Stability against breakup of α α p̄ p̄ K⁻

Five point charges move in continuous three-dimensional space, with H = Σ pᵢ²/2mᵢ + Σᵢ<ⱼ qᵢqⱼ/rᵢⱼ and ħ = 1. Particles 1 to 5 are α, α, p̄, p̄, K⁻, with charges +2, +2, −1, −1, −1 and masses 35.28, 35.28, 8.88, 8.88, 4.672 in muon masses, so that energies are in muonic hartree. Only Coulomb forces act, and nothing decays. E is the bottom of the spectrum, at zero total momentum, with identical particles symmetric in space. Labels such as 13 name groups of particles. Is there a bound state, and by how much?

All bounds are rounded outwards (lower ones down, upper ones up), with T and the required −V rounded up. Percentages come from the printed numbers and, except the first trial function's, are rounded down.

By the HVZ theorem the continuum starts at the lowest breakup into two fragments. A trial energy proves binding only against lower bounds on those. A fragment with no attraction counts as 0, and a pair with attraction −g/r and ν = 1/mᵢ + 1/mⱼ has −g²/(2ν). Triples are bounded below by a verified local energy (Barta) or by their pairs, and quadruples by a splitting into triples. Upper bounds come from Gaussians or from their own breakups. Rounded outwards:
13 (α p̄), 14, 23, 24: g = 2, ν = 1/35.28 + 1/8.88, energy [−14.189, −14.188]
15 (α K⁻), 25: g = 2, ν = 1/35.28 + 1/4.672, energy [−8.252, −8.251]
123 (α α p̄), 124: [−14.210, −14.188], not shown to be below its pair 13
125 (α α K⁻): [−8.265, −8.251], not shown to be below its pair 15
134 (α p̄ p̄), 234: [−20.544, −20.504], at least 44% below its pair 13
135 (α p̄ K⁻), 145, 235, 245: [−16.954, −16.914], at least 19% below its pair 13
1234 (α α p̄ p̄): [−28.520, −28.377]
1235 (α α p̄ K⁻), 1245: [−22.899, −22.440]
1345 (α p̄ p̄ K⁻), 2345: [−20.804, −20.504]

The breakups, up to symmetry, are:
fragments | their charges | energy
135 + 24 | 0, +1 | [−31.143, −31.102]
134 + 25 | 0, +1 | [−28.796, −28.755]
1234 + 5 | +2, −1 | [−28.520, −28.377]
1235 + 4 | +2, −1 | [−22.899, −22.440]
1345 + 2 | −1, +2 | [−20.804, −20.504]
123 + 45 | +3, −2 | [−14.210, −14.188]
125 + 34 | +3, −2 | [−8.265, −8.251]
345 + 12 | −3, +4 | 0
The lowest is 135 + 24.

A first trial function is exp(−Σ aᵢⱼrᵢⱼ²), with a₁₃ = a₁₄ = a₂₃ = a₂₄ = 17, a₁₅ = a₂₅ = 7.4 and the rest zero. Its kinetic energy is (3/2)Σaν ≈ (3/2)(4 × 17 × 0.1410 + 2 × 7.4 × 0.2424) ≈ 19.8. Each ⟨1/r⟩ is √(8/(πΩ)), where Ω is the pair's resistance in a network of conductances aᵢⱼ: Ω₁₂ = 0.04831, Ω₁₃ = Ω₁₄ = Ω₂₃ = Ω₂₄ = 0.04149, Ω₁₅ = Ω₂₅ = 0.07964, Ω₃₄ = 0.05882, Ω₃₅ = Ω₄₅ = 0.09698. The potential energy is 4 × 7.260 − 8 × 7.834 − 4 × 5.655 + 6.580 + 2 × 5.124 ≈ −39.4. The total, about −19.6, is 37% short of −31.143.

Sums of such Gaussians, symmetrized and with every aᵢⱼ locally optimized as a random search adds terms, under a growing cap on their widths, give in ball arithmetic the upper bounds U. Margins are relative, and rounded down.
Gaussians | U | margin below −31.143 | below −31.102 (no proof) | seconds
1 | −27.3 | −12.4% | −12.3% | 0.04
4 | −30.4 | −2.39% | −2.26% | 0.2
12 | −32.0 | 2.75% | 2.88% | 0.9
35 | −32.477 | 4.28% | 4.42% | 2.4
100 | −32.558 | 4.54% | 4.68% | 7.1
300 | −32.572 | 4.58% | 4.72% | 41

U first passes −31.143 with 12 Gaussians. The system is bound, by at least 1.42. A separate splitting of H into triples gives E ≥ −41.95, so the binding energy is at most 10.9.

In the last trial state (⟨1/r⟩ is rounded so as to raise the energy, and ⟨r⟩ is uncertified):
pairs | qᵢqⱼ | ⟨1/r⟩ | ⟨r⟩ | ⟨r⟩ of the pair alone
12 | +4 | 4.9425 | 0.238 | –
13, 14, 23, 24 | −2 | 9.4920 | 0.175 | 0.106
15, 25 | −2 | 6.2704 | 0.236 | 0.182
34 | +1 | 5.8912 | 0.231 | –
35, 45 | +1 | 5.1066 | 0.262 | –
Its potential energy is thus V ≤ −65.143, and its kinetic energy is found to be T ≤ 110.62/m₁ + 110.62/m₂ + 89.110/m₃ + 89.110/m₄ + 29.114/m₅. For other masses the same state, best dilated, gives E ≤ −V²/(4T). That proves binding if it's below each breakup whose fragments don't have opposite charges, since a 1/r tail binds any that do. For a fragment of three or more, lighter particles keep the lower bound, and ones f times as heavy at worst multiply it by f. For example:
change | T | E ≤ | those breakups ≥ | verdict
m₁ × 0.8 | 33.357 | −31.80 | −31.15 (135 + 24) | bound
m₁ × 1.25 | 31.946 | −33.20 | −35.39 (135 + 24) | undecided
m₃ × 0.8 | 35.082 | −30.24 | −31.15 (135 + 24) | undecided
m₃ × 1.25 | 30.566 | −34.70 | −35.39 (135 + 24) | undecided
m₅ × 0.8 | 34.131 | −31.08 | −31.15 (13 + 245) | undecided
m₅ × 1.25 | 31.327 | −33.86 | −35.39 (13 + 245) | undecided
m₁ and m₂ × 0.8 | 34.141 | −31.07 | −30.47 (13 + 245) | bound
m₁ and m₂ × 1.25 | 31.319 | −33.87 | −35.98 (13 + 245) | undecided
m₃ and m₄ × 0.8 | 37.590 | −28.22 | −28.80 (134 + 25) | undecided
m₃ and m₄ × 1.25 | 28.559 | −37.14 | −38.08 (13 + 245) | undecided
At the original masses it's enough that −V ≥ 63.700 > √(4 × 32.573 × 31.143). The repulsions add up to at most 35.88 and can only raise thresholds, so they could all be 4.0% stronger.